Exactly solvable pieces for the spin-1/2 Heisenberg model on the octahedral lattice

Spins 1/2 sit on the infinite octahedral lattice (corner-sharing octahedra, as the anions of a cubic perovskite). Its 3D cell has three sites (A1 to A3), and A2(−1,0,0) is A2 shifted by (−1,0,0) cells. Each cell's twelve bonds are equivalent, with J = 1: A1–A2, A1–A2(−1,0,0), A1–A2(0,0,1), A1–A2(−1,0,1), A1–A3, A1–A3(−1,0,0), A1–A3(0,1,0), A1–A3(−1,1,0), A2–A3, A2–A3(0,1,0), A2–A3(0,0,−1), A2–A3(0,1,−1).
H = Σ J Sᵢ·Sⱼ counts each bond once, with ħ = 1. Bound the ground-state energy per site, e.

Decimal bounds are rounded outwards (lower ones down, upper ones up). Gaps and percentages come from the printed numbers.

Let c be the mean of ⟨S·S⟩ over the bonds. There are 4 bonds per site, so e = 4c. An operator inequality on a small piece, averaged over its symmetry copies, constrains c in any state. Minimizing e under such constraints gives a lower bound. A piece's sites are numbered as listed, and a sum of spins shares its letter with its quantum number.

Single bonds allow −3/4 ≤ c ≤ 1/4, so e ≥ −3, with the optimum c = −3/4.

Stars.
(a) On the eight-arm star {A1, A2, A3, A2(−1,0,0), A2(0,0,1), A3(−1,0,0), A3(0,1,0), A2(−1,0,1), A3(−1,1,0)}, K = S₂+…+S₉ and T = S₁+K give S₁·K = (1/2)T(T+1) − (1/2)K(K+1) − 3/8, with minimum −5/2 at (K, T) = (4, 7/2) (next −2 at (3, 5/2), then −3/2 at (2, 3/2)). Its eight bonds give 8c ≥ −5/2, which the last optimum's −6 violates.
By (a), e = (1/2)(8c) ≥ −5/4, now at c = −5/16.

Simplices.
(b) On the triangle {A1, A2, A3}, T = S₁+S₂+S₃ gives S₁·S₂ + S₁·S₃ + S₂·S₃ = (1/2)T(T+1) − 9/8, with minimum −3/4 at T = 1/2 (next 3/4 at 3/2). Its three bonds give 3c ≥ −3/4, which the last optimum's −15/16 violates.
By (b), e = (4/3)(3c) ≥ −1, now at c = −1/4.

Complete multipartite pieces.
(c) On the square pyramid {A1, A2, A2(0,0,1), A3, A3(0,1,0)}, K = S₂+S₃, L = S₄+S₅ and T = S₁+K+L give S₁·K + S₁·L + K·L = (1/2)T(T+1) − (1/2)L(L+1) − (1/2)K(K+1) − 3/8, with minimum −2 at (K, L, T) = (1, 1, 1/2) (next −1 at (0, 1, 1/2)), up to swapping like groups of sites. Its eight bonds give 8c ≥ −2, which the last optimum's −2 just meets.
They gain nothing, as c = −1/4 still satisfies the one inequality kept for these pieces.

Pieces with weighted inner bonds.
(d) On the four-triangle windmill {A1, A2, A3(0,1,0), A3, A2(0,0,1), A2(−1,0,0), A3(−1,1,0), A3(−1,0,0), A2(−1,0,1)}, K = S₂+S₃, L = S₄+S₅, M = S₆+S₇, N = S₈+S₉, P = K+L+M+N and T = S₁+P give 2S₁·P + S₈·S₉ + S₆·S₇ + S₄·S₅ + S₂·S₃ = T(T+1) − P(P+1) + (1/2)N(N+1) + (1/2)M(M+1) + (1/2)L(L+1) + (1/2)K(K+1) − 15/4, with minimum −4 at (K, L, M, N, P, T) = (0, 0, 0, 1, 1, 1/2), (0, 0, 1, 1, 2, 3/2), (0, 1, 1, 1, 3, 5/2) and (1, 1, 1, 1, 4, 7/2) (next −3), up to swapping like groups of sites. Its twelve bonds, counted with their weights, give 20c ≥ −4, which the last optimum's −5 violates.
By (d), e = (1/5)(20c) ≥ −4/5, now at c = −1/5.

Trial states give upper bounds.
Point the spins in a plane, with A1 at 0°, A2 at 120°, A3 at 240° in every cell. Then c = (1/4)cos 120°, so e ≤ −1/2 = −0.5.
Put A3 down and A1 and A2 up in every cell. Then 8 of 12 bonds are antiparallel, so c = −1/12 and e ≤ −1/3 < −0.3333.
On each antiparallel bond, with i up and j down, now apply exp(−2iθ SˣᵢSʸⱼ), and write s = sin θ, u = cos θ. These gates commute, and a partner of spin S shortens a site's mean spin by u^(2S). Summing 2S over a site's partners gives m = 4 (A1, A2) and 8 (A3). With g = uᵐ⁻¹, a gated bond's ⟨S·S⟩ is multiplied by gᵢgⱼ + s(gᵢ + gⱼ), and any other's by u^(2S) for each partner that its ends don't share:
  c = (1/12)u⁴ − (1/6)u¹⁰ − (1/6)su³ − (1/6)su⁷
At s = 0.21, c ≈ −0.11947 and e ≤ −0.4778.
Or isolate the octahedron {A1, A1(1,0,0), A2, A2(0,0,1), A3, A3(0,1,0)}, repeated by (1,1,0), (1,0,1) and (0,1,1). Rotation-averaged ground states make all other bonds vanish. On {A1, A1(1,0,0), A2, A2(0,0,1), A3, A3(0,1,0)}, K = S₁+S₂, L = S₃+S₄, M = S₅+S₆ and T = K+L+M give K·L + K·M + L·M = (1/2)T(T+1) − (1/2)M(M+1) − (1/2)L(L+1) − (1/2)K(K+1), with minimum −3 at (K, L, M, T) = (1, 1, 1, 0). So e ≤ (−3)/6 = −1/2 = −0.5.

Each row keeps the pieces above it, except in the last column. Gaps run from the exact fractions above to the −1/2 of the coplanar state, relative to its magnitude.
pieces added | inequalities kept for these pieces (the strongest for each left side) | e ≥ | gap | e ≥ from these and single bonds
single bonds | 2 | −3.0000 | 500% | −3.0000
stars | 1 | −1.2500 | 150% | −1.2500
simplices | 1 | −1.0000 | 100% | −1.0000
complete multipartite pieces | 1 | −1.0000 | 100% | −1.0000
pieces with weighted inner bonds | 2 | −0.8000 | 60% | −0.8000
The last column also rests on:
  for complete multipartite pieces, e = (1/2)(8c) ≥ −1
Of the inequalities kept in all rows together, one isn't printed above, as no bound in the table needs it.

So −0.8000 ≤ e ≤ −0.5000.